An organic radical with 8 nuclei, in a field

An electron spin 1/2 has H = 70 Sᶻ + Σ A S·I (model values, MHz) with 1 × ³¹P (I = 1/2, A = 60), 4 × ¹⁹F (I = 1/2, A = 15) and 3 × ¹H (I = 1/2, A = 4). Bound the lowest energy E at M = Sᶻ + Σ Iᶻ = −3/2, −1/2 and 5/2.

Bounds are rounded outwards (lower ones down, upper ones up), and the pieces' minima and the coefficients in Hψ/ψ are rounded down. Gains and percentages come from the printed bounds.

A star of bonds has no sign problem, so by Perron–Frobenius each group's total spin K is maximal in the lowest state, K = (1/2, 2, 3/2). Give each a piece A S·K + βSᶻ − μm, with m = Sᶻ + Kᶻ. These sum to H − μM if Σβ = 70 + 2μ, and then E ≥ μM + the sum of their minima. Their lower Breit–Rabi levels are −A/4 − μm − ½√(A²(K+½)² + 2Aβm + β²), or AK/2 ± β/2 − μm in the stretched states m = ±(K+½). With μ = 0, β = (60, 7, 3) gives E ≥ −57.427 − 24.788 − 5.925 = −88.14 at every M.

Barta's bound is E ≥ min Hψ/ψ for any ψ > 0, with the off-diagonal elements made negative. View a group as 2K qubits with n up, and take ψ = Π zⁿ. To the diagonal energy, flip-flops add −Σ|A|z(2K − n)/2 with the electron up, and −Σ|A|n/(2z) with it down.

M = −3/2. The basis state Sᶻ = −1/2, Kᶻ = (1/2, 0, −3/2) gives E ≤ −(70 + 60×1/2 − 4×3/2)/2 = −47. With μ = −5 the minima are:
  A = 60, β = 29, at m = 0: −15 − ½√(60² + 29²) ≥ −48.321
  A = 15, β = 26, at m = −1/2: −3.75 − 2.5 − ½√(37.5² − 390 + 26²) ≥ −26.819
  A = 4, β = 5, at m = −2 (stretched): 3 − 2.5 − 10 ≥ −9.500
So E ≥ −48.321 − 26.819 − 9.500 + 7.5 = −77.14. With z = (1.6, 1.2, 0.17), Hψ/ψ is at least:
  electron up, Σn = 2: −83.02 + 78n₁ + 16.5n₂ + 2.34n₃, least at (0, 0, 2): −78.34
  electron down, Σn = 3: −2 − 48.75n₁ − 13.75n₂ − 13.765n₃, least at (1, 0, 2): −78.28
So E ≥ −78.34 by Barta. Diagonalizing 12 states certifies [−63.0996, −63.0995], with ⟨Kᶻ⟩ ≈ (0.32, −0.02, −1.47).

M = −1/2. The basis state Sᶻ = −1/2, Kᶻ = (1/2, 1, −3/2) gives E ≤ −(70 + 60×1/2 + 15×1 − 4×3/2)/2 = −54.5. With μ = −4 the minima are:
  A = 60, β = 31, at m = 0: −15 − ½√(60² + 31²) ≥ −48.768
  A = 15, β = 23, at m = −1/2: −3.75 − 2 − ½√(37.5² − 345 + 23²) ≥ −25.689
  A = 4, β = 8, at m = −2 (stretched): 3 − 4 − 8 ≥ −9.000
So E ≥ −48.768 − 25.689 − 9.000 + 2 = −81.457. With z = (1.7, 1.5, 1), Hψ/ψ is at least:
  electron up, Σn = 3: −100 + 81n₁ + 18.75n₂ + 4n₃, least at (0, 0, 3): −88
  electron down, Σn = 4: −2 − 47.648n₁ − 12.5n₂ − 4n₃, least at (1, 3, 0): −87.148
So E ≥ −88 by Barta. Diagonalizing 15 states certifies [−68.036, −68.035], with ⟨Kᶻ⟩ ≈ (0.37, 0.96, −1.47).

M = 5/2. The basis state Sᶻ = −1/2, Kᶻ = (1/2, 2, 1/2) gives E ≤ −(70 + 60×1/2 + 15×2 + 4×1/2)/2 = −66. With μ = −1 the minima are:
  A = 60, β = 57, at m = 0: −15 − ½√(60² + 57²) ≥ −56.380
  A = 15, β = 6, at m = 3/2: −3.75 + 1.5 − ½√(37.5² + 270 + 6²) ≥ −22.940
  A = 4, β = 5, at m = 0: −1 − ½√(8² + 5²) ≥ −5.717
So E ≥ −56.380 − 22.940 − 5.717 − 2.5 = −87.537. With z = (2.5, 5.1, 22), Hψ/ψ is at least:
  electron up, Σn = 6: −358 + 105n₁ + 45.75n₂ + 46n₃, least at (0, 4, 2): −83
  electron down, Σn = 7: −2 − 42n₁ − 8.971n₂ − 2.091n₃, least at (1, 4, 2): −84.066
So E ≥ −84.066 by Barta. Diagonalizing 8 states certifies [−75.9196, −75.9195], with ⟨Kᶻ⟩ ≈ (0.43, 1.97, 0.52).

Each bound's distance from the upper end of E's enclosure, relative to that end's gain below the basis state. The last two bounds optimize a log ψ that is quadratic in the n's:
M | gain | pieces | Barta | quadratic, lower | quadratic, upper
−3/2 | 16.0995 | 87% | 95% | −63.38 (1.7%) | −63.0937 (0.036%)
−1/2 | 13.535 | 99.2% | 148% | −68.46 (3.1%) | −68.021 (0.10%)
5/2 | 9.9195 | 117% | 82% | −75.9196 (<0.01%) | −75.9195 (<0.01%)